Zero-range trimers of two identical ⁸⁸Sr bosons and one ⁴He atom

Two identical ⁸⁸Sr bosons and one ⁴He atom are at rest in the continuum, with orbital angular momentum L = 0. Units are such that ħ²/2m = 1/22 and 1. The ⁸⁸Sr–⁴He pairs alone have zero-range s-wave forces, which act only while the third particle's wave number q is below Λ = 1. The scattering length is a = −30, −100, −1000, ∞, 5000, 100 or 20. Enclose the trimers' energies E = −B.

Bounds and ranges are rounded outwards (lower ends down, upper ends up), with λ rounded up. Percentage excesses and successive ratios come from the printed bounds.

Counting levels. Below the dimer threshold, the number of levels under −B equals the number of eigenvalues above 1 of the Skorniakov–Ter-Martirosian kernel K(q, q′) on 0 < q < Λ (Birman–Schwinger). With k = ħ²/2m, a pair ij and its spectator l have kinetic energy κp² + νq², where κ = kᵢ + kⱼ and ν = kₗ + kᵢkⱼ/κ, and d(q) is the pair's inverse scattering amplitude. Passing a particle k from a pair κ to a pair κ′ contributes w/(π sin φ) times the Legendre function Q₀(z) = artanh(1/z), where sin φ = k/√(κκ′) and w counts the exchanges:
⁸⁸Sr–⁴He has κ = 23/22 and ν ≈ 0.08893, so d(q) = √(0.08507q² + (22/23)B) − 1/a;
w = 1 and sin φ ≈ 0.9565 give K ≈ 0.3328 Q₀[((23/22)q² + (23/22)q′² + B)/(2qq′)]/√(d(q) d(q′)).
These decimals are rounded, and everything is calculated from the unrounded κ, ν and sin φ.

Scale invariance. At B = 1/a = 0 and without the cut-off, K multiplies q^(is − 1/2) by 2w sinh(φs)/[s sin 2φ cosh(πs/2)]. At s = 0 and φ ≈ 1.2748 this becomes 2wφ/sin 2φ, which is at most λ = 4.57. It falls to 1 at s₀ ∈ [1.97882, 1.97883], so when every a is infinite there is an Efimov tower, with energy ratios tending to exp(2π/s₀) ≈ 23.93. Since Q₀ is positive and falls as B grows, Schur's test rules out levels below −B if d(q) ≥ λq√(ν/κ) for all q < Λ. Take a = ∞. The worst q is Λ, so B ≤ κ(λΛ√(ν/κ) + 1/a)² − νΛ² ≤ 1.77.

Sharper tests. A trace of K² or K⁴ below 1 also excludes levels. For two-sided bounds, K is interpolated at n Gauss points on each of about 8 panels (more at shallower depths). Analyticity bounds the error in the Hilbert–Schmidt norm by a δ ∝ 3⁻ⁿ, and no eigenvalue moves by more. For the lowest level:
test | B ≥ | B ≤ | its excess over the best lower bound | time
Schur's test | – | 1.77 | 3013% | <0.01 s
tr K² < 1 | – | 0.059072 | 3.9% | 0.08 s
tr K⁴ < 1 | – | 0.056898 | 0.078% | 0.07 s
n = 7, δ ≈ 0.072 | 0.047 | 0.070 | 23% | 0.1 s
n = 10, δ ≈ 0.0027 | 0.0564 | 0.0573 | 0.78% | 0.1 s
n = 14, δ ≈ 3.3×10⁻⁵ | 0.056848 | 0.056859 | 0.0090% | 0.1 s
n = 19, δ ≈ 1.4×10⁻⁷ | 0.05685386 | 0.05685397 | 0.00019% | 0.2 s
At that level K's largest eigenvalues in size are about 1.000, 0.190, 0.052, 0.017 and 0.006; all but the 1 are slack in the traces. As the depth below threshold shrinks, the three highest eigenvalues rise (uncertified; the trace runs over all, unrounded):
depth | first | second | third | tr K²
6 | 0.0129 | 3.7×10⁻⁵ | 1.6×10⁻⁷ | 0.0001657
0.6 | 0.1868 | 0.00950 | 0.00073 | 0.03499
0.06 | 0.9739 | 0.1819 | 0.0491 | 0.9842
0.006 | 2.093 | 0.6850 | 0.2822 | 4.956
0.0006 | 2.901 | 1.301 | 0.6432 | 10.72
6×10⁻⁶ | 3.717 | 2.350 | 1.436 | 23.04
6×10⁻⁸ | 4.067 | 3.045 | 2.136 | 35.42

The spectrum, with n = 19 (14 for the last column) and up to five levels. Depths are measured from the threshold.
a | threshold B | depths of the levels | any other is shallower than
−30 | 0 | [0.04426, 0.04427] | 9×10⁻¹³
−100 | 0 | [0.05293, 0.05294]; [0.001093, 0.001094] | 9×10⁻¹³
−1000 | 0 | [0.05645, 0.05646]; [0.001764, 0.001765]; [5.940×10⁻⁵, 5.942×10⁻⁵]; [4.224×10⁻⁷, 4.226×10⁻⁷] | 9×10⁻¹³
∞ | 0 | [0.056853, 0.056854]; [0.0018464, 0.0018465]; [7.6396×10⁻⁵, 7.6400×10⁻⁵]; [3.1908×10⁻⁶, 3.1911×10⁻⁶]; [1.3332×10⁻⁷, 1.3335×10⁻⁷] | –
5000 | 4.182×10⁻⁸ | [0.05693, 0.05694]; [0.001863, 0.001864]; [7.996×10⁻⁵, 7.997×10⁻⁵]; [3.924×10⁻⁶, 3.925×10⁻⁶]; [2.790×10⁻⁷, 2.791×10⁻⁷] | –
100 | 0.0001045 | [0.06078, 0.06079]; [0.002649, 0.002650]; [0.0002367, 0.0002369]; [2.493×10⁻⁵, 2.494×10⁻⁵] | 1×10⁻⁸
20 | 0.002614 | [0.07565, 0.07566]; [0.005296, 0.005297]; [0.0005318, 0.0005319] | 3×10⁻⁷
At a = ∞ successive ratios lie in [30.78, 30.80], [24.16, 24.18], [23.94, 23.95] and [23.92, 23.94], against the limit of about 23.93. At a = −30, −100 and −1000 the trimer is Borromean, as no pair binds.